Lower bounds from smaller clusters, for charges (−1, −1, −1, +1, +2) of masses (10, 10, 10, 5, 1) in a plane

Five point charges move in a continuous plane, with H = Σ pᵢ²/2mᵢ + Σᵢ<ⱼ qᵢqⱼ/rᵢⱼ and ħ = 1. Particles 1 to 5 have charges −1, −1, −1, +1, +2 and masses 10, 10, 10, 5, 1. E is the bottom of the spectrum, at zero total momentum. No exclusion principle is imposed, as if identical particles were bosons or all had different internal states. Labels such as 14 name groups of particles. Bound E by splitting H.

Bounds are rounded outwards (lower ones down, upper ones up). Gaps, and percentages of them, come from the printed numbers.

If H is split into pieces, E is at least the sum of their ground energies. An attraction −g/r with kinetic energy νk²/2, where the momentum k is conjugate to the separation, has the ground energy −2g²/ν. An isolated pair has ν = 1/mᵢ + 1/mⱼ:
attracting pairs | g | ν | energy alone
14, 24, 34 | 1 | 0.3 | −20/3
15, 25, 35 | 2 | 1.1 | −80/11

Drop the repulsions (12, 13, 23, 45) and divide each particle's kinetic energy equally among its attractions. Rounded down, the pairs get ν₁₄ = ν₂₄ = ν₃₄ = 0.1166; ν₁₅ = ν₂₅ = ν₃₅ = 0.3833, so E ≥ −2[3 × 1/0.1166 + 3 × 4/0.3833] ≥ −114.073. Better, particle 1 gives all to 14; 2 gives all to 24; 3 gives all to 34; 4 gives 1/3 to 14, 1/3 to 24 and 1/3 to 34; 5 gives 1/3 to 15, 1/3 to 25 and 1/3 to 35. Then ν₁₄ = ν₂₄ = ν₃₄ = 1/6; ν₁₅ = ν₂₅ = ν₃₅ = 1/3, and E ≥ −2[3 × 1/(1/6) + 3 × 4/(1/3)] = −108.000.

At zero total momentum p₁ can be eliminated, and any combination Σcₙpₙ with cⱼ − cᵢ = 1 (and c₁ = 0) is conjugate to the separation of i and j. A semidefinite program picks
k₁₄ = 0.544p₂ + 0.544p₃ + p₄ + 0.395p₅, ν₁₄ = 0.191
k₁₅ = 0.287p₂ + 0.287p₃ + 0.208p₄ + p₅, ν₁₅ = 0.526
k₂₄ = −0.544p₂ + 0.456p₄ − 0.149p₅, ν₂₄ = 0.191
k₂₅ = −0.287p₂ − 0.079p₄ + 0.713p₅, ν₂₅ = 0.526
k₃₄ = −0.544p₃ + 0.456p₄ − 0.149p₅, ν₃₄ = 0.191
k₃₅ = −0.287p₃ − 0.079p₄ + 0.713p₅, ν₃₅ = 0.526
To three decimals, Σνk² is 0.2p₂² + 0.2p₃² + 0.3p₄² + 1.099p₅² + 0.2p₂·p₃ + 0.2p₂·p₄ + 0.2p₂·p₅ + 0.2p₃·p₄ + 0.2p₃·p₅ + 0.199p₄·p₅, and twice the kinetic energy is 0.2p₂² + 0.2p₃² + 0.3p₄² + 1.1p₅² + 0.2p₂·p₃ + 0.2p₂·p₄ + 0.2p₂·p₅ + 0.2p₃·p₄ + 0.2p₃·p₅ + 0.2p₄·p₅. Unrounded, the latter minus the former is positive semidefinite. So E ≥ −2[3 × 1/0.191 + 3 × 4/0.526] ≥ −77.041.

A triple can also keep part of a repulsion. Each takes a positive part of the kinetic form, which fixes its three ν (rounded here, with their shares of the isolated values; the rest of each is spent in triples that lack that pair). Its energy is at least inf (hφ)/φ for its Hamiltonian h and any φ > 0 (Barta). Here log φ is a polynomial of 255 terms in compactified distances, and Bernstein expansions verify the infimum. With optimized shares:
145 (and likewise 245, 345): potential −0.44/r₁₄ − 0.64/r₁₅ + (2/3)/r₄₅, with ν₁₄ = 0.1053 (35%), ν₁₅ = 0.2041 (19%), ν₄₅ = 0.0528 (4.4%). Its pair 15 alone would have −4.014, and the triple is above −4.0790.
124 (and likewise 134, 234): potential −0.28/r₁₄ − 0.28/r₂₄ + 0.38/r₁₂, with ν₁₄ = 0.07089 (24%), ν₂₄ = 0.07089 (24%), ν₁₂ = 0.00662 (3.3%). Its pair 14 alone would have −2.212, and the triple is above −2.2850.
125 (and likewise 135, 235): potential −0.68/r₁₅ − 0.68/r₂₅ + 0.62/r₁₂, with ν₁₅ = 0.2954 (27%), ν₂₅ = 0.2954 (27%), ν₁₂ = 0.0096 (4.8%). Its pair 15 alone would have −3.131, and the triple is above −4.3552.
So E ≥ −3 × 4.0790 − 3 × 2.2850 − 3 × 4.3552 ≥ −32.158.

From above, 300 correlated Gaussians give E ≤ −21.800, in ball arithmetic. Relative to that energy:
pieces | E ≥ | gap | seconds
pairs, equal shares | −114.073 | 423% | –
pairs, tuned shares | −108.000 | 395% | –
pairs, mixed momenta | −77.041 | 253% | 0.03
triples | −32.158 | 48% | 120
Thus −32.158 ≤ E ≤ −21.800, from the row for triples. Triples close 81% of the gap that pairs leave.

The rest is uncertified. The triples' own trial energies add up to −31.854, so up to about 2.9% of their gap comes from bounding them, and the rest from the splitting. With the repulsions dropped, the best triples would give about −72.8. In the Gaussian state the repulsion is 15.6 (12, 13, 23) and 9.98 (45), or 46% of the pairs' gap of 55.241. Each triple's mean in that state exceeds its bound. The last column is the loss, relative to |E|, of the best splitting without that triple and its copies.
triple | mean | excess, over all copies | loss without it
145 (×3) | −2.5915 | 4.4625 | 40%
124 (×3) | −1.5913 | 2.0811 | 19%
125 (×3) | −3.0842 | 3.8130 | 61%

The relaxations' optimal ⟨1/r⟩, beside the Gaussian state's:
pairs | coupling | pairs' optimum | triples' optimum | Gaussians
12, 13, 23 | +1 | dropped | 4.2 | 5.21
14, 24, 34 | −1 | 20.9 | 11 | 9.09
15, 25, 35 | −2 | 15.2 | 8.3 | 6.99
45 | +2 | dropped | 3.1 | 4.99